Lower bounds from smaller clusters, for charges (+4, −2, +1, −3) of masses (∞, 3, 1.5, 1) in a plane

Four point charges move in a continuous plane, with H = Σ pᵢ²/2mᵢ + Σᵢ<ⱼ qᵢqⱼ/rᵢⱼ and ħ = 1. Particles 1 to 4 have charges +4, −2, +1, −3 and masses ∞, 3, 1.5, 1. E is the bottom of the spectrum. Labels such as 12 name groups of particles. Bound E by splitting H.

Bounds are rounded outwards (lower ones down, upper ones up). Gaps, and percentages of them, come from the printed numbers.

If H is split into pieces, E is at least the sum of their ground energies. An attraction −g/r with kinetic energy νk²/2, where the momentum k is conjugate to the separation, has the ground energy −2g²/ν. An isolated pair has ν = 1/mᵢ + 1/mⱼ:
attracting pairs | g | ν | energy alone
12 | 8 | 1/3 | −384
14 | 12 | 1 | −288
23 | 2 | 1 | −8
34 | 3 | 5/3 | −10.8

Drop the repulsions (13, 24) and divide each particle's kinetic energy equally among its attractions. Rounded down, the pairs get ν₁₂ = 1/6; ν₁₄ = ν₂₃ = 0.5; ν₃₄ = 5/6, so E ≥ −2[64/(1/6) + 144/0.5 + 4/0.5 + 9/(5/6)] = −1381.6. Better, particle 2 gives all to 12; 3 gives 0.4 to 23 and 0.6 to 34; 4 gives all to 14. Then ν₁₂ = 1/3; ν₁₄ = 1; ν₂₃ = 4/15; ν₃₄ = 0.4, and E ≥ −2[64/(1/3) + 144/1 + 4/(4/15) + 9/0.4] = −747.0.

Any combination Σcₙpₙ with cⱼ − cᵢ = 1 (and c₁ = 0) is conjugate to the separation of i and j. A semidefinite program picks
k₁₂ = p₂ + 0.05p₃, ν₁₂ = 0.33
k₁₄ = 0.08p₃ + p₄, ν₁₄ = 0.976
k₂₃ = −0.06p₂ + 0.94p₃ + 0.02p₄, ν₂₃ = 0.337
k₃₄ = −0.81p₃ + 0.19p₄, ν₃₄ = 0.541
To three decimals, Σνk² is 0.331p₂² + 0.66p₃² + 0.996p₄² − 0.005p₂·p₃ − 0.001p₂·p₄ + 0.002p₃·p₄, and twice the kinetic energy is 0.333p₂² + 0.667p₃² + p₄². Unrounded, the latter minus the former is positive semidefinite. So E ≥ −2[64/0.33 + 144/0.976 + 4/0.337 + 9/0.541] ≥ −740.0.

A triple can also keep part of a repulsion. Each takes a positive part of the kinetic form, which fixes its three ν (rounded here, with their shares of the isolated values; the rest of each is spent in triples that lack that pair). Its energy is at least inf (hφ)/φ for its Hamiltonian h and any φ > 0 (Barta). Here log φ is a polynomial of 255 terms in compactified distances, and Bernstein expansions verify the infimum. With optimized shares:
124: potential −7.36/r₁₂ − 11.04/r₁₄ + 6/r₂₄, with ν₁₂ = 0.3054 (92%), ν₁₄ = 0.8884 (89%), ν₂₄ = 1.1836 (89%). Its pair 12 alone would have −354.7, and the triple is above −443.33.
123: potential −0.64/r₁₂ − 2/r₂₃ + 1.88/r₁₃, with ν₁₂ = 0.02786 (8.4%), ν₂₃ = 0.26866 (27%), ν₁₃ = 0.17427 (26%). Its pair 23 alone would have −29.78, and the triple is above −30.19.
134: potential −0.96/r₁₄ − 3/r₃₄ + 2.12/r₁₃, with ν₁₄ = 0.1112 (11%), ν₃₄ = 0.8771 (53%), ν₁₃ = 0.4659 (70%). Its pair 34 alone would have −20.52, and the triple is above −20.94.
No attraction goes to 234. So E ≥ −443.33 − 30.19 − 20.94 ≥ −494.5.

From above, 200 correlated Gaussians give E ≤ −488.7, in ball arithmetic. Relative to that energy:
pieces | E ≥ | gap | seconds
pairs, equal shares | −1381.6 | 183% | –
pairs, tuned shares | −747.0 | 53% | –
pairs, mixed momenta | −740.0 | 51% | 0.04
triples | −494.5 | 1.2% | 110
Thus −494.5 ≤ E ≤ −488.7, from the row for triples. Triples close 98% of the gap that pairs leave.

The rest is uncertified. The triples' own trial energies add up to −490.7, so up to about 66% of their gap comes from bounding them, and the rest from the splitting. With the repulsions dropped, the best triples would give about −729. In the Gaussian state the repulsion is 20.0 (13) and 149 (24), or 67% of the pairs' gap of 251.3. Each triple's mean in that state exceeds its bound. The last column is the loss, relative to |E|, of the best splitting without that triple and its copies.
triple | mean | excess, over all copies | loss without it
124 | −440.48 | 2.85 | 37%
123 | −29.21 | 0.98 | 1.9%
134 | −19.05 | 1.89 | 3.8%

The relaxations' optimal ⟨1/r⟩, beside the Gaussian state's:
pairs | coupling | pairs' optimum | triples' optimum | Gaussians
12 | −8 | 97.0 | 90 | 89.9
13 | +4 | dropped | 6.0 | 5.00
14 | −12 | 49.2 | 33 | 33.4
23 | −2 | 23.7 | 6.7 | 5.06
24 | +6 | dropped | 24 | 24.8
34 | −3 | 22.2 | 7.2 | 5.25